Bounds on the spin states of a linear trimer of e_g ions with five electrons

The cluster has six orbitals and five electrons, with model parameters in eV:
- ions A, B and C: orbitals z² and x²−y² at ε = 0, with x²−y² raised by 0.5; U = 2.5, J = 0.5
Each atom has Σ εᵢnᵢ + U Σ nᵢ↑nᵢ↓, plus Kanamori's (U − 5J/2)nᵢnⱼ − 2J Sᵢ·Sⱼ + J(c†ᵢ↑c†ᵢ↓cⱼ↓cⱼ↑ + h.c.) for each pair of its orbitals. The hopping −t Σσ (c†ᵢσ cⱼσ + h.c.) has t = 0.4 for A(z²)–B(z²) and B(z²)–C(z²); t = 0.2 for A(x²−y²)–B(x²−y²) and B(x²−y²)–C(x²−y²).

E(S) is this finite model's lowest energy with total spin S, measured from 3 eV, the rounded minimum without hopping. Which spin is lowest, and how much of the Hilbert space does a proof need?

Bounds are rounded outwards (lower ones down, upper ones up). Unless stated otherwise, differences and percentages come from the printed numbers.

Write n(s) for an atom with n electrons and spin s. The atomic multiplets used below are
- A, B and C: 0(0) at 0; 1(1/2) at 0 and 0.5; 2(1) at 1.5; 2(0) at 2.293 and 2.5; 3(1/2) at 5.5 and 6

Sort the states of spin S into classes by the multiplet on each atom, merging classes that differ by a symmetry of the bond pattern. If a state's parts have lengths xₖ, then ⟨H⟩ ≥ Σ fₖxₖ² − 2Σ τₖₗxₖxₗ, where fₖ is class k's atomic energy and τₖₗ, for l < k, is the norm of the hopping between two classes. So this comparison matrix's lowest eigenvalue bounds E(S) from below. H also conserves the parity of the electron count in each of {A(z²), B(z²), C(z²)} and {A(x²−y²), B(x²−y²), C(x²−y²)}, so each parity sector can have its own matrix, and E(S) is at least the least of their bounds. Numerically a lowest state lies in (odd, even) for S = 1/2, 3/2 and 5/2. There the matrix has 48 classes for S = 1/2, 21 classes for S = 3/2 and two classes for S = 5/2, of which the table lists the main ones.

class | A B C | f | τ to earlier rows, S = 1/2 | τ to earlier rows, S = 3/2 | τ to earlier rows, S = 5/2 | x² at the bound, S = 1/2 | true weight
1 | 2(1) 1(1/2) 2(1) | 0 | – | – | – | 0.269 | 0.339
2 | 2(1) 2(1) 1(1/2) | 0 | 0.245 to 1 | 0.265 to 1 | 0.283 to 1 | 0.478 | 0.484
3 | 2(0) 2(1) 1(1/2) | 1 | – | – | no such state | 0.008 | 0.0002
4 | 2(1) 1(1/2) 2(0) | 1 | 0.173 to 2, 0.100 to 3 | 0.173 to 2, 0.200 to 3 | no such state | 0.026 | 0.018
5 | 2(1) 2(0) 1(1/2) | 1 | 0.200 to 1, 0.100 to 4 | 0.224 to 1, 0.100 to 4 | no such state | 0.034 | 0.014
6 | 2(0) 2(1) 1(1/2) | 1.293 | – | – | no such state | 0.004 | 0.002
7 | 2(1) 1(1/2) 2(0) | 1.293 | 0.453 to 2, 0.261 to 5, 0.200 to 6 | 0.453 to 2, 0.261 to 5, 0.400 to 6 | no such state | 0.047 | 0.037
8 | 2(1) 2(0) 1(1/2) | 1.293 | 0.523 to 1, 0.261 to 4, 0.0293 to 7 | 0.584 to 1, 0.261 to 4, 0.0293 to 7 | no such state | 0.038 | 0.043
9 | 1(1/2) 3(1/2) 1(1/2) | 6 − 3 = 3 | 0.332 to 2, 0.173 to 3, 0.173 to 5 | 0.283 to 2, 0.200 to 3, 0.200 to 5 | no such state | 0.008 | 0.007
10 | 1(1/2) 3(1/2) 1(1/2) | 0.5 + 5.5 − 3 = 3 | 0.490 to 2, 0.283 to 3, 0.283 to 5, 0.370 to 6, 0.185 to 8 | 0.400 to 2, 0.283 to 3, 0.283 to 5, 0.370 to 6, 0.185 to 8 | no such state | 0.022 | 0.012
11 | 3(1/2) 1(1/2) 1(1/2) | 5.5 + 0.5 − 3 = 3 | 0.490 to 2, 0.283 to 3, 0.283 to 5 | 0.400 to 2, 0.283 to 3, 0.283 to 5 | no such state | 0.017 | 0.011
12 | 3(1/2) 1(1/2) 1(1/2) | 6 − 3 = 3 | 0.245 to 2, 0.141 to 3, 0.141 to 5 | 0.200 to 2, 0.141 to 3, 0.141 to 5 | no such state | 0.005 | 0.003
13 | 2(1) 3(1/2) 0(0) | 4 | 0.490 to 2, 0.283 to 5, 0.185 to 8 | 0.490 to 2, 0.283 to 5, 0.185 to 8 | no such state | 0.009 | 0.007
14 | 3(1/2) 0(0) 2(1) | 4 | 0.566 to 1, 0.283 to 4, 0.185 to 7, 0.200 to 11 | 0.632 to 1, 0.283 to 4, 0.185 to 7, 0.200 to 11 | no such state | 0.008 | 0.009
the rest | … | … | … | … | … | 0.027 | 0.014

With their entries unrounded, the whole matrices' lowest eigenvalues are at least −0.716, −0.694 and −0.283. Next, keep all states below a cut in f. Alone they give an upper bound. Keeping their coupling to the rest, whose own block is replaced by floors from its comparison matrix, gives a lower bound. For S = 1/2 the cuts keep 18, 78 and 186 of 210 states. The last row is a verified diagonalization, and the others took 0.6 s in all.

method | E(1/2) | E(3/2) | E(5/2)
classes by charge alone | ≥ −1.199 | ≥ −1.059 | ≥ −0.566
classes by multiplet | ≥ −0.716 | ≥ −0.694 | ≥ −0.283
classes by multiplet and parity | ≥ −0.716 | ≥ −0.694 | ≥ −0.283
cut at 1 eV | [−0.716, −0.244] | [−0.694, −0.264] | [−0.283, −0.282]
cut at 3 eV | [−0.627, −0.375] | [−0.568, −0.396] | [−0.283, −0.282]
cut at 6 eV | [−0.554, −0.551] | [−0.539, −0.538] | [−0.283, −0.282]
all states | [−0.5537, −0.5536] | [−0.5386, −0.5385] | [−0.2829, −0.2828]

For S = 1/2 the multiplet bound in the sector shown misses the last row's upper end by 0.1624 eV, or 29% of |E(1/2)|, which measures the gain from hopping. Making the true state's couplings between classes all negative accounts for 16% of the unrounded slack; that part is interference around loops of classes. The ground state is a doublet, and the quartet is 15.0 to 15.2 meV higher. Given its upper bound, the rows down to the cut at 6 eV already exclude the other spins shown.

With every hopping scaled, the bound by multiplet and parity and a numerical eigenvector give these brackets.

factor | E(1/2) | E(3/2) | E(5/2) | width/|E(1/2)|
0.25 | [−0.089, −0.073] | [−0.094, −0.072] | [−0.07072, −0.07071] | 22%
0.5 | [−0.236, −0.187] | [−0.243, −0.179] | [−0.14143, −0.14142] | 26%
1.5 | [−1.411, −1.063] | [−1.283, −1.024] | [−0.42427, −0.42426] | 33%
2 | [−2.245, −1.672] | [−1.948, −1.586] | [−0.63138, −0.63137] | 34%